Boundary terms in a cluster bound for the two-orbital Kanamori model on the dimerized chain at n = 2

Spin-½ electrons move on an infinite one-dimensional lattice with sites A and B in each cell. Each site i also has a second orbital, labelled i′. Each cell's bonds, with the far end's cell offset in brackets, are of two types:
  α (strong): A–B, with t = 1, t′ = 0.2
  β (weak): B–A(1), with t = 0.7, t′ = 0.14
Each site has two bonds.

  H = Σ_bonds [−t T_ij − t′ T_i′j′] + Σ_sites [(U/2) q_i² + (U₂/2) q_i′² + U′ q_i q_i′ − J_H(2 S_i·S_i′ + (1/2) q_i q_i′ − P_ii′)],

with T_ij = Σ_σ (c†_iσ c_jσ + h.c.), q_i = n_i − 1, S_i the spin at i and P_ij = c†_i↑ c†_i↓ c_j↓ c_j↑ + h.c. Here U = 8, U₂ = 8, U′ = 4 and J_H = 2. There are n = 2 electrons per site, or 4 per cell, and e is the ground-state energy per site.

Take the cluster A0 B0 A1, with sites numbered 1 to 3 in that order. Sites are named by position, so B1 is site B of cell 1. Which equalities between the means of equivalent operators raise its lower bound on e most, once the weights of H's own terms are optimized?

Bounds are rounded outwards (lower ones down, upper ones up). Gaps and percentages come from the printed numbers.

Averaging a ground state over the lattice's symmetries keeps its energy and gives equivalent terms equal means. All sites are equivalent. So if a cluster operator h has the same total coefficient, for each type of term, as one cell of H, then 2e = ⟨h⟩, which is at least the lowest level λ of h over all sectors of particle number and Sᶻ. Particle–hole symmetry makes a chemical potential unnecessary. A cluster's means refer to the lowest state of h, or to a mixture if there are several. The cluster has the bonds α 12, β 23. Equal weights give
  h = −T_12 − 0.2 T_1′2′ − 0.7 T_23 − 0.14 T_2′3′ + (8/3)(q_1² + q_1′² + q_2² + q_2′² + q_3² + q_3′²) + 2(q_1 q_1′ + q_2 q_2′ + q_3 q_3′) − (8/3)(S_1·S_1′ + S_2·S_2′ + S_3·S_3′) + (4/3)(P_11′ + P_22′ + P_33′),
and e ≥ −1.28778. The largest sector has 400 states. Some of the means that should agree are (uncertified)
  q_1² 0.055, q_2² 0.074, q_3² 0.022;
  S_1·S_1′ 0.233, S_2·S_2′ 0.228, S_3·S_3′ 0.244.
The optimized weights round to
  h = −T_12 − 0.2 T_1′2′ − 0.7 T_23 − 0.14 T_2′3′ + 0.18 P_11′ + 3.82 P_22′ − 1.7 S_1·S_1′ − 5.31 S_2·S_2′ − 0.99 S_3·S_3′ + 0.48 q_1² + 7.81 q_2² − 0.29 q_3² − 0.31 q_1′² + 8.31 q_2′² + 0.21 q_1 q_1′ + 5.79 q_2 q_2′.
With 0, 1, 2, … electrons the lowest levels are about 22.00, 7.90, −1.41, −2.31, −2.418, −2.419, −2.418, −2.419, −2.418, −2.31, −1.41, 7.90, 22.00. The proved minimum gives e ≥ −2.41915/2 ≥ −1.20958. A separate certificate, not shown, has less rounded coefficients, and its own minimum over all particle numbers gives −1.20913.

Upper bounds come from trial states. Uncorrelated sites, filled at random so as to minimize just the on-site terms, have energy −1. A Hartree–Fock state (local spins up to 0.50 per orbital, hardly any net spin) gives e ≤ −1.15357. Matrix-product states of bond dimension 16, 40 and 100 give e ≤ −1.18523, −1.18764 and −1.18778. A gap is the distance from a lower bound to −1.18778, relative to the energy −1 + 1.18778 = 0.18778 gained over the uncorrelated sites.

If operators F and G are equivalent in the lattice, a multiple of F − G may be added to h, and the best one forces ⟨F⟩ = ⟨G⟩. For the five types of operator whose means disagree most, among simple ones on up to three orbitals, imposing just the most violated relation gives
  S_2·S_3′ − S_2′·S_3, with mean 0.047: e ≥ −1.20748;
  S_1′·S_2 − S_1·S_2′, with mean 0.022: e ≥ −1.20798;
  q_3² S_2·S_3′ − q_2² S_2′·S_3, with mean 0.009: e ≥ −1.20831;
  q_3² S_2′·S_3′ − q_2² S_2′·S_3′, with mean 0.006: e ≥ −1.20896;
  q_1² S_1′·S_2 − q_2² S_1·S_2′, with mean 0.004: e ≥ −1.20798.
Each step below makes such trials and keeps the best, reoptimizing all coefficients. An arrow is a translation, and ~ another symmetry.
step | F | G | their sites | ⟨F⟩, ⟨G⟩ before | both after | lower bound | its rise as a share of the starting gap
1 | S_2·S_3′ | S_2′·S_3 | B0 A1 ~ B0 A1 | −0.253, −0.300 | −0.276 | −1.20748 | 7.7%
2 | S_1′·S_2 | S_1·S_2′ | A0 B0 ~ A0 B0 | −0.387, −0.410 | −0.401 | −1.20642 | 5.0%
3 | q_3² S_2·S_3′ | q_2² S_2′·S_3 | A1 B0 ~ B0 A1 | −0.003, −0.007 | −0.006 | −1.20629 | 0.6%

Optimizing the weights of H's terms imposes 10 relations and gives −1.20913. Whole families (on any orbitals, primed or not), with X_ij = Σ_σ (c†_iσ c_jσ + h.c.)(n_i,−σ − ½), Y_ij = Σ_σ (c†_iσ c_jσ + h.c.)(n_i,−σ − n_j,−σ)², S_ij = ½ c†_i σ c_j + h.c. (σ being the Pauli matrices) and R_kij = c†_k↑ c†_k↓ (c_i↓ c_j↑ + c_j↓ c_i↑) + h.c., add to that:
family | more relations | lower bound | share of that gap closed
+ S_i·S_j | 2 | −1.20642 | 13%
+ q_k² S_i·S_j | 12 | −1.20688 | 11%
+ q_i² q_j² | 4 | −1.20903 | 0.5%
+ q_k² T_ij | 8 | −1.20909 | 0.2%
+ the families on up to two orbitals together | 18 | −1.20642 | 13%
+ the families on up to three orbitals together | 50 | −1.20580 | 16%
The single families' largest mismatches at the optimized weights are S_2·S_3′ −0.253 against S_2′·S_3 −0.300; q_3² S_2·S_3′ 0.001 against q_2² S_2′·S_3 −0.008; q_3² q_3′² 0.001 against q_2² q_2′² 0.0002; q_2² T_2′3′ 0.0035 against q_3² T_2′3′ 0.0026.
The families T_ij, q_i q_j, P_ij, X_ij, Y_ij, q_k T_ij, S_k·S_ij and R_kij, with 24 relations in all, gain next to nothing alone and have no row. The last row took 11 s from a warm start, and the three chosen relations reach 85% of its gain over their starting point.

The gap 0.01802 of the best bound splits among the terms of H by the difference of their uncertified means:
term | coefficient per site | mean in the bound | in the best trial state | part of the gap
q_i² | 4 | 0.03946 | 0.03437 | −0.02036
q_i′² | 4 | 0.00174 | 0.00160 | −0.00056
S_i·S_i′ | −4 | 0.23906 | 0.24048 | −0.00568
T_ij on α bonds | −0.5 | 0.55511 | 0.54196 | 0.00658
T_ij on β bonds | −0.35 | 0.34273 | 0.23745 | 0.03685
T_i′j′ on β bonds | −0.07 | 0.06433 | 0.05045 | 0.00097
Three smaller terms, not listed, make up 0.00022.

Result: −1.20580 ≤ e ≤ −1.18778, a gap of 9.6%. The lower bound comes from adding the families on up to three orbitals together, by a separate certificate that is not shown. The best mean-field energy found, −1.15357, is too high by 0.03421 to 0.05223.